Cutting a nine-site piece of the square lattice into fragments: lower bounds in the attractive Hubbard model

The sites, with one orbital each, lie on a square grid:

 1   2       3
 4   5   6   7
 8   9

The 10 nearest-neighbour bonds are 1–2, 4–5–6–7, 8–9, 1–4, 2–5, 3–7, 4–8 and 5–9. The Hamiltonian is H = −Σ tᵢⱼhᵢⱼ + U Σ nᵢ↑nᵢ↓, where hᵢⱼ = Σσ (c†ᵢσ cⱼσ + h.c.) hops along a bond. The hopping tᵢⱼ is 0.5 on 1–2 and 8–9, and 1 on the other bonds, with U = −4.

We bound E₀, the lowest energy of this finite lattice model with eight electrons, using interacting pieces of at most six sites.

Bounds are rounded outwards (lower ones down, upper ones up). Gaps and percentages come from the printed numbers.

From above, the best determinant found gives −19.808 and a Lanczos vector of spin 0 over 15,876 determinants gives E₀ ≤ −20.523, with a hopping energy of −7.57. For a lower bound, put xᵢ = nᵢ − 1 and qᵢ = xᵢ²/2. Since Σxᵢ = −1, the on-site terms equal −4Σqᵢ + 2, and any multiple μ(Σxᵢ + 1) can be subtracted. If H is cut into pieces, E₀ is at least the sum of their lowest eigenvalues, each taken over all electron numbers N and spins S (Anderson's bound).

Start with the stars (a site and its neighbours). A piece that lies inside a larger one is dropped. Each term is shared equally among those of the eight pieces that contain it. Here μ = 0, which leaves a constant of 2. Like pieces share a row.

piece | how many | N, S | energy ≥
−(1/4)h₁₂ − (1/2)h₁₄ − (4/3)(q₁ + q₂) − q₄ | 2 | 2, 0 or 4, 0 | −2.4581
−0.25h₁₂ − 0.5h₂₅ − (4/3)(q₁ + q₂) − 0.8q₅ | 2 | 2, 0 or 4, 0 | −2.3839
−0.5(h₁₄ + h₄₅ + h₄₈) − (4/3)(q₁ + q₈) − q₄ − 0.8q₅ | 1 | tie, 2 to 6 electrons | −3.3681
−0.5(h₂₅ + h₄₅ + h₅₆ + h₅₉) − (4/3)(q₂ + q₆ + q₉) − q₄ − 0.8q₅ | 1 | tie, 2 to 8 electrons | −4.2727
−h₃₇ − (1/2)h₆₇ − 4q₃ − (4/3)q₆ − 2q₇ | 1 | 2, 0 or 4, 0 | −4.8146
−0.5(h₅₆ + h₆₇) − 0.8q₅ − (4/3)q₆ − 2q₇ | 1 | 2, 0 or 4, 0 | −2.8650

So E₀ ≥ 2 − 2×2.4581 − 2×2.3839 − 3.3681 − 4.2727 − 4.8146 − 2.8650 = −23.0044. The pieces' ground states disagree: ⟨h₂₅⟩ is 0.91 in {2, 4, 5, 6, 9} but 1.72 in {1, 2, 5} (the symmetry-averaged trial state has 0.88), and ⟨q₂⟩ is 0.361 in {1, 2, 5} but 0.481 in {1, 2, 4} (the trial state has 0.437). Moving a little of a term to the piece where it contributes the higher energy raises the sum.

The next table tunes the shares, then adds a free-electron piece that spans the whole graph (its minimum is −Σ|one-electron levels|), and then lets overlapping pieces trade terms Sᵢ·Sⱼ, xᵢxⱼ and longer hops that cancel in the sum. Each entry has its own tuned μ. A linking piece is a bond that those rings miss, with its neighbours if that makes at most six.

pieces | how many | sites in each | equal | tuned | free piece | trades | gap/hopping energy | seconds
bonds | 10 | 2 | −27.030 | −26.333 | −23.898 | −23.898 | 45% | 0.8
stars | 8 | 3–5 | −23.005 | −21.486 | −21.486 | −21.397 | 12% | 1.5
connected triples | 15 | 3 | −23.428 | −22.717 | −22.330 | −22.217 | 22% | 1.5
squares with linking pieces | 4 | 4–6 | −22.260 | −21.305 | −21.296 | −21.222 | 9.2% | 4.8
connected sets of four | 21 | 4 | −23.187 | −21.260 | −21.260 | −21.154 | 8.3% | 5.3
fused squares (joined in pairs where they share a bond) with linking pieces | 3 | 4–6 | −21.630 | −20.753 | −20.753 | −20.706 | 2.4% | 8.7

For the fused squares with linking pieces, the three steps remove 79%, 0% and 4% of the equal shares' gap. The connected sets of four end above the squares with linking pieces, although the latter have up to six sites.

Here is a whole certificate on the fused squares with linking pieces, with the shares from the column “tuned” rounded. Here μ = −0.1, which leaves a constant of 2.1. A piece's slack is its mean in the trial state less its bound.

piece | copies | N, S | energy ≥ | slack
−0.5(h₁₂ + h₈₉) − (h₁₄ + h₄₈) − 0.35(h₂₅ + h₅₉) − 0.65h₄₅ − 4(q₁ + q₈) − 2.65(q₂ + q₉) − 4.05q₄ + 0.45q₅ + 0.1(x₁ + x₂ + x₄ + x₈ + x₉) + 0.05x₅ | 1 | 6, 0 | −10.650 | 0.053
−0.65(h₂₅ + h₅₉) − 0.35h₄₅ − 0.8h₅₆ − 0.2h₆₇ − 1.35(q₂ + q₉) + 0.05q₄ − 4.5q₅ − 2.05q₆ − 0.1q₇ + 0.05x₆ | 1 | 4, 0 | −6.027 | 0.161
−h₃₇ − 0.2h₅₆ − 0.8h₆₇ − 4q₃ + 0.05q₅ − 1.95q₆ − 3.9q₇ + 0.1(x₃ + x₇) + 0.05(x₅ + x₆) | 1 | 3, 1/2 | −6.191 | 0.030

So E₀ ≥ 2.1 − 10.650 − 6.027 − 6.191 = −20.768. The slacks add up to 0.244, which is this certificate's gap up to rounding, and 66% of that lies in the piece on {2, 4, 5, 6, 7, 9}. The best entry in the table of all the cuts gives −20.706 ≤ E₀ ≤ −20.523.